A moment bootstrap for the spinless t–V model on a chain with four-rings, hexagons and five sites per cell at n = 2/5

Spinless fermions move on an infinite one-dimensional lattice with sites A, B, C, D and E in each cell. Each cell's bonds, with the far end's cell offset in brackets, are of four types:
  α: A–C, B–D
  β: A–D, B–C
  γ: C–E, D–E
  δ: C–A(1), D–B(1)
Coordination numbers are 3 for A and B, 4 for C and D, and 2 for E.

  H = Σ_bonds [−t T_ij + V n_i n_j],

with T_ij = c†_i c_j + h.c. and n_i = c†_i c_i. Here t = 1 and V = 2. There are n = 2/5 fermions per site, or 2 per cell, and e is the ground-state energy per site. Which families of operators raise the lower bound on e most?

Bounds on e are rounded outwards (lower ones down, upper ones up). Gaps and percentages come from the rounded bounds.

For any operators O_a, the matrix ⟨O_a† O_b⟩ is positive semidefinite. The expectation values (moments) of a ground state averaged over the symmetries of H obey this. So the least energy of all symmetric moments that do, and that have the given density, is a lower bound, which a sum of squares certifies. Sites are named by position, so B1 is site B of cell 1. The equations of motion
  [c(A1), H] = −[c(C0) + c(C1) + c(D1)] + 2 [n(C0) + n(C1) + n(D1)] c(A1),
  [c(C0), H] = −[c(A0) + c(B0) + c(E0) + c(A1)] + 2 [n(A0) + n(B0) + n(E0) + n(A1)] c(C0),
  [c(E0), H] = −[c(C0) + c(D0)] + 2 [n(C0) + n(D0)] c(E0)
suggest which O to try.

Positive density matrices on single bonds, kept throughout, give e ≥ −1.3267. At that optimum the amplitudes g = ⟨c†_i c_j⟩ around site C have Σg² = 3 × 0.4523² + 0.3015² ≈ 0.705, above Pauli's limit ⟨n⟩(1 − ⟨n⟩) = 0.500 × 0.500 ≈ 0.250. Operators are taken from windows: those of radius 0 to 2, counted in bonds, around the sites A0 B0 C0 D0 hold 4, 9 and 14 sites. Taking as O every c_i and c†_i in the largest window gives −0.7193. With windows of radius 0, 1 and 2 this bound is −1.0829, −0.7292 and −0.7193.

Upper bounds come from trial states. Uncorrelated sites, filled at random, have energy 0.512. A Hartree–Fock state in a quadrupled cell (densities that differ by up to 0.80 on equivalent sites) gives e ≤ −0.3903. A matrix-product state of bond dimension 16 gives e ≤ −0.4085. A gap is the distance from a lower bound to −0.4085, relative to the energy 0.512 + 0.4085 = 0.9205 gained over the uncorrelated sites.

Each round now tries every remaining family and keeps the best. One-site operators fill the window of radius 2, and the others that of radius 1, which has 10 bonds. Here a pair i, j is a bond; a triple i, j, k is any three connected sites; l is two bonds from i; ñ_i = n_i − ½. Adjoints are included. The 5-site ρ is the density matrix of the sites A0 C0 D0 E0 A1. A ground state also has ⟨[H, O]⟩ = 0, which is tried for number-conserving O of low degree whose equation needs no new moments. Trials above a size limit were skipped. Each entry is the rise of the rounded lower bound, in percent of the distance 0.3108 from −0.7193 to the upper bound, and 0 stands for anything under 0.05.
family | new moments at first | round 1 | round 2 | round 3 | round 4 | round 5 | round 6
{n_i, c†_i c_j} | 114 | 16.7 | 3.8 | 0 | 0 | 0.2 | kept
c_i c_j | 24 | 0 | 0 | 0 | 0 | 0 | 0
ñ_i c_j | 164 | 61.2 | kept | kept | kept | kept | kept
c†_i c_j c_k | 532 | 0 | 19.6 | not tried | not tried | not tried | not tried
ñ_i ñ_j c_k | 680 | 39.8 | 18.3 | not tried | not tried | not tried | not tried
c_i c_j c_k | 190 | 0 | 0.2 | 0.4 | 0.1 | 0.2 | 0.1
c†_i c_l | 104 | 0 | 0 | 0 | 0 | 0 | 0.9
c_i c_l | 73 | 0 | 0 | 0 | 0 | 0 | 0
ñ_i c_l | 312 | 0 | 20.0 | kept | kept | kept | kept
5-site ρ | 120 | 33.2 | 10.2 | 1.1 | kept | kept | kept
⟨[H, O]⟩ = 0 | 0 | no equations | 1.2 | 0.7 | 0.5 | kept | kept
Once ñ_i c_j is in, the gain from ñ_i c_l grows from 0% to 20.0%. Once ñ_i c_j is in, the gain from c†_i c_j c_k grows from 0% to 19.6%. Most of what 5-site ρ offered in round 1 is also supplied by ñ_i c_j.

In the ladder each row adds to those above it. The last columns are some uncertified means at one optimum. Sums and limits use their unrounded values.
added | moments | largest matrix | seconds for this solve alone | lower bound | gap | T_ij on α | T_ij on β | n_i n_j on β | T_ij on γ | T_ij on δ | Σg² | Pauli's limit
bonds only | 11 | 2 | <0.1 | −1.3267 | 99.8% | 0.905 | 0.905 | 0.000 | 0.603 | 0.905 | 0.705 | 0.250
c_i | 36 | 14 | <0.1 | −0.7193 | 34% | 0.374 | 0.374 | 0.000 | 0.399 | 0.651 | 0.216 | 0.250
ñ_i c_j | 200 | 34 | <0.1 | −0.5292 | 13% | 0.317 | 0.317 | 0.026 | 0.413 | 0.479 | 0.150 | 0.242
ñ_i c_l | 582 | 66 | 0.3 | −0.4669 | 6.3% | 0.295 | 0.295 | 0.040 | 0.387 | 0.478 | 0.138 | 0.242
5-site ρ | 628 | 66 | 0.5 | −0.4634 | 6.0% | 0.289 | 0.293 | 0.043 | 0.393 | 0.491 | 0.141 | 0.244
⟨[H, O]⟩ = 0 | 628 | 66 | 0.4 | −0.4617 | 5.8% | 0.275 | 0.278 | 0.042 | 0.407 | 0.489 | 0.139 | 0.243
{n_i, c†_i c_j} | 668 | 66 | 0.4 | −0.4610 | 5.7% | 0.277 | 0.279 | 0.042 | 0.402 | 0.486 | 0.138 | 0.242
c†_i c_l | 819 | 67 | 0.6 | −0.4582 | 5.4% | 0.281 | 0.280 | 0.041 | 0.404 | 0.473 | 0.136 | 0.243

From the bound −0.4582 after round 6, leaving out c_i costs 0.0440; ñ_i c_j costs 0.0385; ñ_i c_l costs 0.0184; 5-site ρ costs 0.0038; {n_i, c†_i c_j} costs 0.0035; c†_i c_l costs 0.0028; ⟨[H, O]⟩ = 0 costs 0.0021.

The gap 0.0497 of the best bound splits among the terms of H by the difference of their uncertified means:
term | coefficient per site | mean in the bound | in the best trial state | part of the gap
T_ij on α bonds | −0.4 | 0.281 | 0.287 | −0.002
n_i n_j on α bonds | 0.8 | 0.041 | 0.054 | 0.010
T_ij on β bonds | −0.4 | 0.280 | 0.287 | −0.003
n_i n_j on β bonds | 0.8 | 0.041 | 0.054 | 0.010
T_ij on γ bonds | −0.4 | 0.404 | 0.401 | 0.001
n_i n_j on γ bonds | 0.8 | 0.038 | 0.050 | 0.010
T_ij on δ bonds | −0.4 | 0.473 | 0.459 | 0.006
n_i n_j on δ bonds | 0.8 | 0.026 | 0.048 | 0.018

Result: −0.4582 ≤ e ≤ −0.4085, a gap of 5.4%. The best mean-field energy found, −0.3903, is too high by 0.0182 to 0.0679.